The hyperfine ground state of a trapped electron with 50 nuclei

A spin 1/2, S₁, has H = Σ A S₁·I (model values, MHz) with 6 × ³⁹K (I = 3/2, A = 60), 8 × ¹⁹F (I = 1/2, A = 30), 12 × ¹⁹F (I = 1/2, A = 12) and 24 × ³⁵Cl (I = 3/2, A = 5). Bound the lowest energy E₀.

Bounds are rounded outwards (lower ones down, upper ones up), term by term in the sums for δ. Errors come from the printed bounds.

E₀ is at least the sum of the minima of H's parts, and for spins a ≤ b a dot product lies between −a(b+1) and ab. Nucleus by nucleus, E₀ ≥ −6×60×(1/2)×(3/2 + 1) − 8×30×(1/2)×(1/2 + 1) − 12×12×(1/2)×(1/2 + 1) − 24×5×(1/2)×(3/2 + 1) = −888.

Call the groups' total spins S₂ to S₅. A star of bonds has no sign problem, so by Perron–Frobenius the ground state has each at its largest size, K = 6×3/2 = 9 for S₂, 8×1/2 = 4 for S₃, 12×1/2 = 6 for S₄ and 24×3/2 = 36 for S₅. Lieb–Mattis gives its total spin, S = |9 + 4 + 6 + 36 − 1/2| = 109/2. The collinear state gives E₀ ≤ −(1/2)×(60×9 + 30×4 + 12×6 + 5×36) = −456, and group by group E₀ ≥ −60×(1/2)×(9 + 1) − 30×(1/2)×(4 + 1) − 12×(1/2)×(6 + 1) − 5×(1/2)×(36 + 1) = −509.5.

Slice the couplings into nested layers, each with one coupling to a sum of spins S(…):
  30 S₁·S₂ ≥ −30×(1/2)×(9 + 1) = −150
  18 S₁·S(2,3) ≥ −18×(1/2)×(13 + 1) = −126
  7 S₁·S(2,3,4) ≥ −7×(1/2)×(19 + 1) = −70
  5 S₁·S(2,3,4,5) ≥ −5×(1/2)×(55 + 1) = −140
So E₀ ≥ −486.

For spin 1/2 and A > 0 the ground state has every group up and the central spin down, mixed with single flip-flops. Its energy is −ΣAK/2 − δ, where the secular equation reads δ = Σ A²K/(2ΣAK + 2δ − A). Here 2ΣAK = 1824 and A²K = 60²×9 = 32400, 30²×4 = 3600, 12²×6 = 864, 5²×36 = 900. The right side falls with δ, so upper and lower bounds alternate, starting from half the largest A:
  δ ≤ 30 gives δ ≥ 32400/1824 + 3600/1854 + 864/1872 + 900/1879 ≥ 17.76 + 1.94 + 0.46 + 0.47 = 20.63
  δ ≥ 20.63 gives δ ≤ 32400/1805.26 + 3600/1835.26 + 864/1853.26 + 900/1860.26 ≤ 17.95 + 1.97 + 0.47 + 0.49 = 20.88
  δ ≤ 20.88 gives δ ≥ 32400/1805.76 + 3600/1835.76 + 864/1853.76 + 900/1860.76 ≥ 17.942 + 1.961 + 0.466 + 0.483 = 20.852
  δ ≥ 20.852 gives δ ≤ 32400/1805.704 + 3600/1835.704 + 864/1853.704 + 900/1860.704 ≤ 17.944 + 1.962 + 0.467 + 0.484 = 20.857
So E₀ ≥ −(1824/4 + 20.857) = −476.857, and E₀ ≤ −476.852.

From above, couple spins of sizes a and b to c (a ⊗ b → c), step by step. In a coupled state Sᵢ acts as gᵢS(X) (projection theorem), with g = 1 at first. Joining X to Y adds the energy G times the product S(X)·S(Y), where G = Σ A gᵢgⱼ over the bonds between them:
  Align S(2,3) to 13: g = 4/13 for spin 4 and 9/13 for spin 9.
  Align S(4,5) to 42: g = 1/7 for spin 6 and 6/7 for spin 36.
  S₁ with S(2,3), 1/2 ⊗ 13 → 25/2: product (168.75 − 0.75 − 182)/2 = −7, G = 60×(9/13) + 30×(4/13) = 660/13, energy −4620/13; g scales by (0.75 − 7)/168.75 = −1/27 and 28/27.
  S(1,2,3) with S(4,5), 25/2 ⊗ 42 → 109/2: product (3024.75 − 168.75 − 1806)/2 = 525, G = 12×(−1/27)×(1/7) + 5×(−1/27)×(6/7) = −2/9, energy −350/3.
So E₀ ≤ −4620/13 − 350/3 = −18410/39, with S = 109/2.

Diagonalizing 5 states certifies −476.8540 ≤ E₀ ≤ −476.8539 MHz. Measured from the upper end, and relative to the 20.8539 that it gains below the collinear state, the errors are 1972% for nuclei, 157% for groups, 44% for layers, 0.015% for δ's lower bound on E₀ and 23% for the coupled state. At total Sᶻ = 109/2, ⟨Sᶻ⟩ ≈ −0.477 for S₁, 8.981 for S₂, 3.998 for S₃, 6.000 for S₄ and 35.999 for S₅, which add up to it apart from rounding.